Lowest level of a hexomino with attractive walls

· · A ·
B C D E
· F · ·

In the union of these 6 unit squares, a particle has the energy ∫|∇ψ|² + ∮αψ², so that ∂ψ/∂n + αψ = 0 on the boundary. Here α = −1 on every wall. Bound the lowest eigenvalue λ, in the continuum. Also bound s = ∫ψ² over the walls with α = −1, for the normalized ground state.

Bounds are rounded outwards (lower ones down, upper ones up). Gaps and the bounds on s come from the printed numbers.

A constant ψ gives λ ≤ (−1×14)/6 = −7/3. Along a straight run of squares, the energy per unit probability is at least the lowest level of an interval with the same length and end coefficients.

direction | runs | length | α at the ends | level ≥
along x | A, F | 1 | −1, −1 | −2.3821
along x | BCDE | 4 | −1, −1 | −1.0665
along y | AD, CF | 2 | −1, −1 | −1.4393
along y | B, E | 1 | −1, −1 | −2.3821

No square's two runs are cheaper than A's, so slicing gives λ ≥ −3.8214.

From above, try a piecewise bilinear ψ with these corner values:

 ·  · 16 16  ·
20  8  5  7 20
20  7  5  8 20
 · 16 16  ·  ·

Summed over A to F, ∫|∇ψ|² = (610 + 940 + 40 + 40 + 940 + 610)/6 = 530 and ∫ψ² = (4660 + 7276 + 1426 + 1426 + 7276 + 4660)/36 = 2227/3. The integral of ψ² is 8176/3 where α = −1. So λ ≤ −6586/2227 ≤ −2.957.

Hersch's method gives each shared edge its own number p, and adds p∫ψ² over that edge to the energy on one side and −p∫ψ² on the other, which changes nothing in total. Each square then separates into intervals with these Robin coefficients at their ends (α at walls), and λ is at least the lowest square's level. The table gives each interval's two coefficients and its ground state, with rounded constants and coordinates measured within the square, and adds up the exact levels, each rounded down.

square | x ends: ground state | y ends: ground state | level ≥
A | (−1, −1): cosh(1.54x − 0.77) | (0.877, −1): cosh(1.02y + 1.3) | −2.3821 − 1.0400 = −3.4221
B | (−1, 0.877): cosh(1.02(1−x) + 1.3) | (−1, −1): cosh(1.54y − 0.77) | −1.0400 − 2.3821 = −3.4221
C | (−0.877, 0): cosh(1.10(1−x)) | (−0.877, −1): cosh(1.49y − 0.68) | −1.2035 − 2.2181 = −3.4216
D | (0, −0.877): cosh(1.10x) | (−1, −0.877): cosh(1.49(1−y) − 0.68) | −1.2035 − 2.2181 = −3.4216
E | (0.877, −1): cosh(1.02x + 1.3) | (−1, −1): cosh(1.54y − 0.77) | −1.0400 − 2.3821 = −3.4221
F | (−1, −1): cosh(1.54x − 0.77) | (−1, 0.877): cosh(1.02(1−y) + 1.3) | −2.3821 − 1.0400 = −3.4221

Hence λ ≥ −3.4221, set by A, B, E and F. Subdividing tightens this. Each row below uses the optimal p on its grid for the lower bound, and Rayleigh–Ritz with piecewise biquadratic functions for the upper one. Graded parts grow as 1:3:5:… from both ends.

parts per side | numbers p | functions | lower | upper | gap/(−upper) | time
1 | 5 | 39 | −3.4220 | −3.4123 | 0.28% | 7 ms
2 equal | 34 | 125 | −3.4180 | −3.4144 | 0.11% | 10 ms
4 graded | 164 | 441 | −3.41601 | −3.41504 | 0.028% | 30 ms
8 graded | 712 | 1649 | −3.41541 | −3.41515 | 0.0076% | 70 ms
16 graded | 2960 | 6369 | −3.415236 | −3.415173 | 0.0018% | 0.3 s

If α = −1 is changed to β, the old ground state shows that the new level is at most −3.415173 + (β + 1)s.

β | lower | upper | hence
−1.5 | −6.1759 | −6.1757 | s ≤ 5.53
−1.1 | −3.9046 | −3.9043 | s ≤ 4.90
−0.9 | −2.9564 | −2.9562 | s ≥ 4.58
−0.5 | −1.4044 | −1.4043 | s ≥ 4.02

The best biquadratic trial state has s = 4.74, with 12.5% along the left of B, 12.5% along the right of E, 9.3% along the top of BC, 9.3% along the bottom of DE and 56.3% along the other eight (rounding makes the sum 99.9%).